Lower bounds from smaller clusters, for p π⁺ e⁻ e⁻

Four point charges move in continuous three-dimensional space, with H = Σ pᵢ²/2mᵢ + Σᵢ<ⱼ qᵢqⱼ/rᵢⱼ and ħ = 1. Particles 1 to 4 are p, π⁺, e⁻, e⁻, with charges +1, +1, −1, −1 and masses 1836.15, 273.13, 1, 1 in electron masses, so that energies are in hartree. Only Coulomb forces act, and nothing decays. E is the bottom of the spectrum, at zero total momentum, with identical particles symmetric in space. Labels such as 13 name groups of particles. Bound E by splitting H.

Bounds are rounded outwards (lower ones down, upper ones up). Gaps, and percentages of them, come from the printed numbers.

If H is split into pieces, E is at least the sum of their ground energies. An attraction −g/r with kinetic energy νk²/2, where the momentum k is conjugate to the separation, has the ground energy −g²/(2ν). An isolated pair has ν = 1/mᵢ + 1/mⱼ:
attracting pairs | g | ν | energy alone
13, 14 | 1 | 1/1836.15 + 1 | −0.4997
23, 24 | 1 | 1/273.13 + 1 | −0.4982

Drop the repulsions (12, 34) and divide each particle's kinetic energy equally among its attractions. Rounded down, the pairs get ν₁₃ = ν₁₄ = 0.5002; ν₂₃ = ν₂₄ = 0.5018, so E ≥ −½[2 × 1/0.5002 + 2 × 1/0.5018] ≥ −3.9921. Tuning the shares was found to gain under 1%.

At zero total momentum p₁ can be eliminated, and any combination Σcₙpₙ with cⱼ − cᵢ = 1 (and c₁ = 0) is conjugate to the separation of i and j. A semidefinite program picks
k₁₃ = 0.043p₂ + p₃ + 0.021p₄, ν₁₃ = 0.522
k₁₄ = 0.043p₂ + 0.021p₃ + p₄, ν₁₄ = 0.522
k₂₃ = −0.046p₂ + 0.954p₃ − 0.022p₄, ν₂₃ = 0.523
k₂₄ = −0.046p₂ − 0.022p₃ + 0.954p₄, ν₂₄ = 0.523
To four decimals, Σνk² is 0.0041p₂² + 0.9985p₃² + 0.9985p₄² + 0.001p₂·p₃ + 0.001p₂·p₄ − 0.0001p₃·p₄, and twice the kinetic energy is 0.0042p₂² + 1.0005p₃² + 1.0005p₄² + 0.0011p₂·p₃ + 0.0011p₂·p₄ + 0.0011p₃·p₄. Unrounded, the latter minus the former is positive semidefinite. So E ≥ −½[2 × 1/0.522 + 2 × 1/0.523] ≥ −3.8278.

A triple can also keep part of a repulsion. Each takes a positive part of the kinetic form, which fixes its three ν (rounded here, with their shares of the isolated values; the rest of each is spent in triples that lack that pair). Its energy is at least inf (hφ)/φ for its Hamiltonian h and any φ > 0 (Barta). Here log φ is a polynomial of 255 terms in compactified distances, and Bernstein expansions verify the infimum. With optimized shares:
134: potential −0.46/r₁₃ − 0.46/r₁₄ + 0.5/r₃₄, with ν₁₃ = 0.2692 (27%), ν₁₄ = 0.2692 (27%), ν₃₄ = 0.4647 (23%). Its pair 13 alone would have −0.3930, and the triple is above −0.39755.
234: potential −0.46/r₂₃ − 0.46/r₂₄ + 0.5/r₃₄, with ν₂₃ = 0.2698 (27%), ν₂₄ = 0.2698 (27%), ν₃₄ = 0.4667 (23%). Its pair 23 alone would have −0.3921, and the triple is above −0.39649.
123 (and likewise 124): potential −0.54/r₁₃ − 0.54/r₂₃ + 0.5/r₁₂, with ν₁₃ = 0.4956 (50%), ν₂₃ = 0.4968 (49%), ν₁₂ < 0.0001. Its pair 13 alone would have −0.2942, and the triple is above −0.37792.
So E ≥ −0.39755 − 0.39649 − 2 × 0.37792 ≥ −1.5499.

Alternatively, keep all six forces. At each distance R of its nuclei, a hydrogen molecule's electrons lie above the clamped curve W(R), which includes 1/R and is bounded below separately. Let −ε(s) be the resulting lower bound on the nuclear motion sk²/2 + W, so that ε(0) = 1.1746. Let 3 and 4 play the molecule's electrons, with an inverse mass of at least a = 1, and keep only the relative motion of 1 and 2, whose inverse masses, rounded down, add up to ν = 0.0042056. Scaling gives s = ν/a ≥ 0.0042, and E ≥ −ε/a = −1.1554/1 ≥ −1.1554.

From above, 200 correlated Gaussians give E ≤ −1.1530, in ball arithmetic. Relative to that energy:
pieces | E ≥ | gap | seconds
pairs, equal shares | −3.9921 | 246% | –
pairs, mixed momenta | −3.8278 | 232% | 0.03
triples | −1.5499 | 34% | 69
one hydrogen molecule | −1.1554 | 0.21% | –
Thus −1.1554 ≤ E ≤ −1.1530, from the row for one hydrogen molecule. Triples close 85% of the gap that pairs leave.

The rest is uncertified. The triples' own trial energies add up to −1.5290, so up to about 5.3% of their gap comes from bounding them, and the rest from the splitting. In the Gaussian state the repulsion is 0.686 (12) and 0.571 (34), or 47% of the pairs' gap of 2.6748. Each triple's mean in that state exceeds its bound. The last column is the loss, relative to |E|, of the best splitting without that triple and its copies.
triple | mean | excess, over all copies | loss without it
134 | −0.23996 | 0.15759 | 19%
234 | −0.23848 | 0.15801 | 19%
123 (×2) | −0.33728 | 0.08128 | 107%

The relaxations' optimal ⟨1/r⟩, beside the Gaussian state's:
pairs | coupling | pairs' optimum | triples' optimum | Gaussians
12 | +1 | dropped | 0.57 | 0.686
13, 14 | −1 | 1.92 | 0.95 | 0.892
23, 24 | −1 | 1.91 | 0.95 | 0.889
34 | +1 | dropped | 0.18 | 0.571